Casimir bounds for Cu₈Cr₂ as a 10-site fragment of the face-centred cubic lattice

Sites 1, 2, 3, 5, 6, 8, 9, 10 are Cu²⁺ (s = 1/2); sites 4, 7 are Cr³⁺ (s = 3/2). H = Σ J Sᵢ·Sⱼ over 15 bonds (model values, cm⁻¹):
J = 20 on 1–2, 1–5, 2–3, 2–4, 2–5, 3–5, 4–6, 5–7, 6–8, 6–9, 6–10, 7–9, 8–9, 9–10
J = −10 on 5–6
Bound E₀, the lowest of its 4096 energies, by splitting H into solvable pieces.

Bounds are rounded outwards (lower ones down, upper ones up). Gaps, the slack and its shares come from the printed numbers.

If H is a sum of pieces, E₀ is at least the sum of their lowest eigenvalues. S(A) sums the spins on the sites A, so S(A)² = Σ s(s+1) + 2Σ Sᵢ·Sⱼ. Two such spins of sizes a and b, coupled to c (written a ⊗ b → c), have S(A)·S(B) = [c(c+1) − a(a+1) − b(b+1)]/2. Images are under the 8 symmetries generated by (8 10), (1 3) and (1 8)(2 9)(3 10)(4 7)(5 6).

Minimizing each bond, E₀ ≥ −10×20×(1/2)×(1/2 + 1) − 4×20×(1/2)×(3/2 + 1) − 10×(1/2)×(1/2) = −252.5. That would need S₂·S(1,3,4,5) = −3×0.75 − 1.25 = −3.5, below its minimum −2.

A star is a site with some of its neighbours. A linear program shares the couplings among stars:
  20 S₂·S(1,3,4,5) ≥ −20×(1/2)×(3 + 1) = −40; likewise S₉·S(6,7,8,10)
  20 S₅·S(1,3,7) ≥ −20×(1/2)×(5/2 + 1) = −35; likewise S₆·S(4,8,10)
  −10 S₅·S₆ ≥ −10×(1/2)×(1/2) = −2.5
So E₀ ≥ −2×40 − 2×35 − 2.5 = −152.5. Triangles such as S(1,2,5)² gain nothing. Bicliques such as S(1,3)·S(2,5) gain nothing.

Any state's mean energy bounds E₀ from above. A collinear state with 2, 5, 6, 9 down frustrates 2–5, 6–9 and gives −4×15 − 8×5 − 2.5 + 2×5 = −92.5. In a coupled state Sᵢ acts as gᵢS(A) (projection theorem), with g = 1 at first. Joining A to B adds the energy K times the product S(A)·S(B), where K = Σ J gᵢgⱼ over the bonds between them:
  Align S(1,3) to 1: g = 1/2.
  Align S(8,10) to 1: g = 1/2.
  S₇ with S₉, 3/2 ⊗ 1/2 → 1: product (2 − 3.75 − 0.75)/2 = −1.25, K = 20, energy −25; g scales by (3.75 − 1.25)/2 = 5/4 and −1/4.
  S₂ with S₄, 1/2 ⊗ 3/2 → 1: product (2 − 0.75 − 3.75)/2 = −1.25, K = 20, energy −25; g scales by (0.75 − 1.25)/2 = −1/4 and 5/4.
  S(2,4) with S(8,10), 1 ⊗ 1 → 2: product (6 − 2 − 2)/2 = 1, K = 0, energy 0; g scales by 1/2 and 1/2.
  S(1,3) with S(7,9), 1 ⊗ 1 → 2: product (6 − 2 − 2)/2 = 1, K = 0, energy 0; g scales by 1/2 and 1/2.
  S(2,4,8,10) with S₆, 2 ⊗ 1/2 → 3/2: product (3.75 − 6 − 0.75)/2 = −1.5, K = 20×(5/8) + 2×20×(1/4) = 22.5, energy −33.75; g scales by (6 − 1.5)/3.75 = 6/5 and −1/5.
  S(1,3,7,9) with S₅, 2 ⊗ 1/2 → 3/2: product (3.75 − 6 − 0.75)/2 = −1.5, K = 2×20×(1/4) + 20×(5/8) = 22.5, energy −33.75; g scales by (6 − 1.5)/3.75 = 6/5 and −1/5.
  S(1,3,5,7,9) with S(2,4,6,8,10), 3/2 ⊗ 3/2 → 3: product (12 − 3.75 − 3.75)/2 = 2.25, K = 4×20×(−3/20)×(3/10) + 2×20×(−1/5)×(−3/20) − 10×(−1/5)×(−1/5) = −2.8, energy −6.3.
So E₀ ≤ −2×25 − 2×33.75 − 6.3 = −123.8, with S = 3.

method | certified E₀ | relative gap to −132.35
15 bonds | ≥ −252.50 | 91%
+ 80 stars | ≥ −152.50 | 15%
+ 4 triangles | ≥ −152.50 | 15%
+ 4 bicliques | ≥ −152.50 | 15%
+ mixtures of S(A)², S(B)², S(A)·S(B) (0.3 s) | ≥ −135.58 | 2.4%
SDP, ⟨O†O⟩ ≥ 0 for O linear in the spins (17 moments, <0.1 s) | ≥ −231.67 | 75%
SDP, O quadratic (199 moments, 0.1 s) | ≥ −133.13 | 0.59%
collinear | ≤ −92.50 | 30%
coupled | ≤ −123.80 | 6.5%
diagonalization (blocks ≤ 201, <0.1 s) | −132.36 to −132.35 | 0

Uncertified ⟨Sᵢ·Sⱼ⟩, averaged over images, in the ground state (coupled state in brackets): −0.31 (−0.10) on 1–2, −0.31 (−0.38) on 1–5, −1.09 (−1.25) on 2–4, 0.12 (0.07) on 2–5, −1.08 (−0.94) on 4–6, 0.12 (0.09) on 5–6. The last split's slack, −132.35 + 152.5 = 20.15, divides among its pieces by how far their means in that state (from unrounded correlations) exceed their minima:
piece | mean | minimum | share with images
20 S₂·S(1,3,4,5) | −31.65 | −40 | 83%
20 S₅·S(1,3,7) | −33.93 | −35 | 11%
−10 S₅·S₆ | −1.2 | −2.5 | 6%

Diagonalization finds S = 3 for the ground state. It puts other total spins, led by 2, above −125.06, so at least 7.29 cm⁻¹ higher.